Contact forces on a line: energy bounds for AAAABBB with masses 1 : 2

Particles on a continuous line, at zero total momentum, have H = Σpᵢ²/2mᵢ − Σgᵢⱼ δ(xᵢ − xⱼ), with ħ = 1, masses m_A = 1 and m_B = 2, and couplings g_AA = 1, g_AB = 4 and g_BB = 3. Like particles are bosons. Bound the bottom E of the spectrum of AAAABBB, and test its stability.

Bounds given as decimals are rounded outwards (lower ones down, upper ones up), and decimal values of ε down. Percentages come from the printed numbers.

Pairs. If the kinetic energy is shared out as Σaᵢⱼpᵢⱼ², with pᵢⱼ conjugate to xᵢ − xⱼ, each attractive pair contributes at least −g²/4a. With μ the reduced mass, the naive a = 1/(12μ) drops the pairs' overall motion, and Hall and Post's a = (mᵢ + mⱼ)/(2μΣm) does not. Their optimized version also mixes spectators' momenta into each pᵢⱼ (particles are numbered alphabetically). Percentages are gaps to the best upper bound, relative to its size.
The attractive pairs AA, AB and BB get a = (1/6, 1/8, 1/12) and E ≥ 6 × (−3/2) + 12 × (−32) + 3 × (−27) = −474 (162%), or a = (1/5, 9/40, 1/5) and E ≥ 6 × (−5/4) + 12 × (−160/9) + 3 × (−45/4) = −3055/12 (41%). With p₁₂ = (p₁ − p₂)/2, p₁₅ = (p₁ − p₅)/2 − (17/82)(p₂ + p₃ + p₄) − (7/41)(p₆ + p₇) and p₅₆ = (p₅ − p₆)/2, the shares can be a = (0.08308, 0.2777, 0.1727), rounded down, and E ≥ −230.0 (27%).

Orderings. Cut space into the orderings of the particles, and split each contact's g into shares y and y′ for the two orderings that meet there. In one ordering, give the particles numbers u that step up by y from left to right. Completing the squares |∂ᵢΨ + 2mᵢuᵢΨ|², with Σmu shifted to 0, absorbs those shares and leaves the energy ε = −2[Σmu² − (Σmu)²/Σm], so E ≥ min ε. One choice is y = g/2. Another is Barta's, 2mᵢuᵢ = −∂ᵢ ln ψ for ψ = exp(−Σκᵢⱼ|xᵢ − xⱼ|) with κ = μg, and then ε is ψ's local energy. Mirror images are counted together.
Here κ = 1/2 (AA), 8/3 (AB) and 3 (BB).
ordering | ε for y = g/2 | 2mu from ψ | its ε
AAAABBB | −536/5 | −19/2, −17/2, −15/2, −13/2, 14/3, 32/3, 50/3 | −1403/6
AAABABB | −3901/20 | −19/2, −17/2, −15/2, −2/3, −7/6, 32/3, 50/3 | −3745/18
AAABBAB | −173 | −19/2, −17/2, −15/2, −2/3, 16/3, 25/6, 50/3 | −3505/18
AAABBBA | −2501/20 | −19/2, −17/2, −15/2, −2/3, 16/3, 34/3, 19/2 | −1163/6
AABAABB | −889/5 | −19/2, −17/2, −6, −13/6, −7/6, 32/3, 50/3 | −1147/6
AABABAB | −1077/4 | −19/2, −17/2, −6, −13/6, 16/3, 25/6, 50/3 | −1067/6
AABABBA | −1054/5 | −19/2, −17/2, −6, −13/6, 16/3, 34/3, 19/2 | −3185/18
AABBAAB | −826/5 | −19/2, −17/2, −6, 0, 19/6, 25/6, 50/3 | −3121/18
AABBABA | −4069/20 | −19/2, −17/2, −6, 0, 19/6, 34/3, 19/2 | −345/2
AABBBAA | −131 | −19/2, −17/2, −6, 0, 6, 17/2, 19/2 | −361/2
ABAAABB | −3061/20 | −19/2, −34/3, −19/6, −13/6, −7/6, 32/3, 50/3 | −1099/6
ABAABAB | −238 | −19/2, −34/3, −19/6, −13/6, 16/3, 25/6, 50/3 | −1019/6
ABAABBA | −3661/20 | −19/2, −34/3, −19/6, −13/6, 16/3, 34/3, 19/2 | −3041/18
ABABAAB | −977/4 | −19/2, −34/3, −19/6, 0, 19/6, 25/6, 50/3 | −2977/18
ABABABA | −288 | −19/2, −34/3, −19/6, 0, 19/6, 34/3, 19/2 | −329/2
ABBAAAB | −739/5 | −19/2, −34/3, −16/3, 13/6, 19/6, 25/6, 50/3 | −1019/6
BAAAABB | −604/5 | −50/3, −25/6, −19/6, −13/6, −7/6, 32/3, 50/3 | −3313/18
BAAABAB | −797/4 | −50/3, −25/6, −19/6, −13/6, 16/3, 25/6, 50/3 | −3073/18
BAABAAB | −203 | −50/3, −25/6, −19/6, 0, 19/6, 25/6, 50/3 | −2993/18
Halving is limited by ABABABA, where u = (0, 2, 4, 6, 8, 10, 12) and E ≥ −2[504 − 60²/10] = −288 (59%). Barta's choice is limited by AAAABBB, and gives E ≥ −1403/6 (29%).

Best shares. Maximizing min ε, with y + y′ ≥ g at each contact, is a convex problem, whose solution is rounded here. The last column compares its multipliers with the orderings' probabilities in the best one-term trial state, each rounded so that they add up to 1.
ordering | y | ε | probability
AAAABBB | 0.5, 0.5, 0.5, 3.531, 1.5, 1.5 | −181.0 | 0.044 / 0.035
AAABABB | 0.5, 0.5, 2.829, 0.469, 2.569, 1.5 | −180.9 | 0.048 / 0.040
AAABBAB | 0.5, 0.5, 2.987, 1.5, 1.431, 1.684 | −181.0 | 0.058 / 0.052
AAABBBA | 0.5, 0.5, 3.165, 1.5, 1.5, 2.316 | −181.0 | 0.096 / 0.092
AABAABB | 0.5, 2.207, 1.171, 0.5, 2.732, 1.5 | −181.0 | 0.046 / 0.042
AABABAB | 0.5, 2.322, 1.013, 1.97, 1.268, 1.802 | −180.9 | 0.055 / 0.054
AABABBA | 0.5, 2.464, 0.835, 2.194, 1.5, 2.198 | −180.9 | 0.094 / 0.096
AABBAAB | 0.5, 2.47, 1.5, 2.03, 0.5, 1.949 | −181.0 | 0.058 / 0.058
AABBABA | 0.5, 2.614, 1.5, 1.806, 1.245, 2.051 | −181.0 | 0.099 / 0.104
AABBBAA | 0.5, 2.755, 1.5, 1.5, 2.755, 0.5 | −180.9 | 0.059 / 0.061
ABAAABB | 1.64, 1.793, 0.5, 0.5, 2.875, 1.5 | −180.9 | 0.036 / 0.036
ABAABAB | 1.722, 1.678, 0.5, 2.155, 1.125, 1.914 | −180.9 | 0.044 / 0.046
ABAABBA | 1.837, 1.536, 0.5, 2.378, 1.5, 2.086 | −180.9 | 0.076 / 0.083
ABABAAB | 1.825, 1.53, 1.446, 1.845, 0.5, 2.057 | −180.9 | 0.046 / 0.050
ABABABA | 1.943, 1.386, 1.622, 1.622, 1.386, 1.943 | −181.0 | 0.041 / 0.045
ABBAAAB | 1.969, 1.5, 2.554, 0.5, 0.5, 2.163 | −180.9 | 0.043 / 0.046
BAAAABB | 2.36, 0.5, 0.5, 0.5, 3.018, 1.5 | −180.9 | 0.020 / 0.020
BAAABAB | 2.278, 0.5, 0.5, 2.331, 0.982, 2.031 | −180.9 | 0.024 / 0.026
BAABAAB | 2.175, 0.5, 1.669, 1.669, 0.5, 2.175 | −181.0 | 0.013 / 0.014
So E ≥ −181.0, and with six decimals in y, E ≥ −180.90 (0.17%, 0.1 s).

Upper bounds. The state exp(−Σ c × gap between neighbours) is continuous if each rate c depends only on the two groups that the gap separates, and an ordering then has weight Π1/c, as does its mirror image.
Barta's ψ has c = 19/2 (A|AAABBB), 50/3 (B|AAAABB), 18 (AA|AABBB), 125/6 (AB|AAABB), 82/3 (BB|AAAAB), 51/2 (AAA|ABBB), 24 (AAB|AABB), 157/6 (ABB|AAAB) and 32 (BBB|AAAA), and the weighted mean of its ε gives E ≤ −180.1. Rates (9.5, 17, 18, 21, 27, 25, 24, 26, 30) give −180.27, and a sum of six such terms gives −180.60 (13 s).

Result. The same method bounds the fragments, whose energies are the break-up thresholds. For the whole cluster, −180.90 ≤ E ≤ −180.60. The thresholds obey E(AAABBB) ≥ −131.19, E(AAAABB) ≥ −91.84, E(AABBB) + E(AA) ≥ −87.71 and E(AAABB) + E(AB) ≥ −69.33, and the rest are no lower than the last, so AAAABBB is stable by at least 49.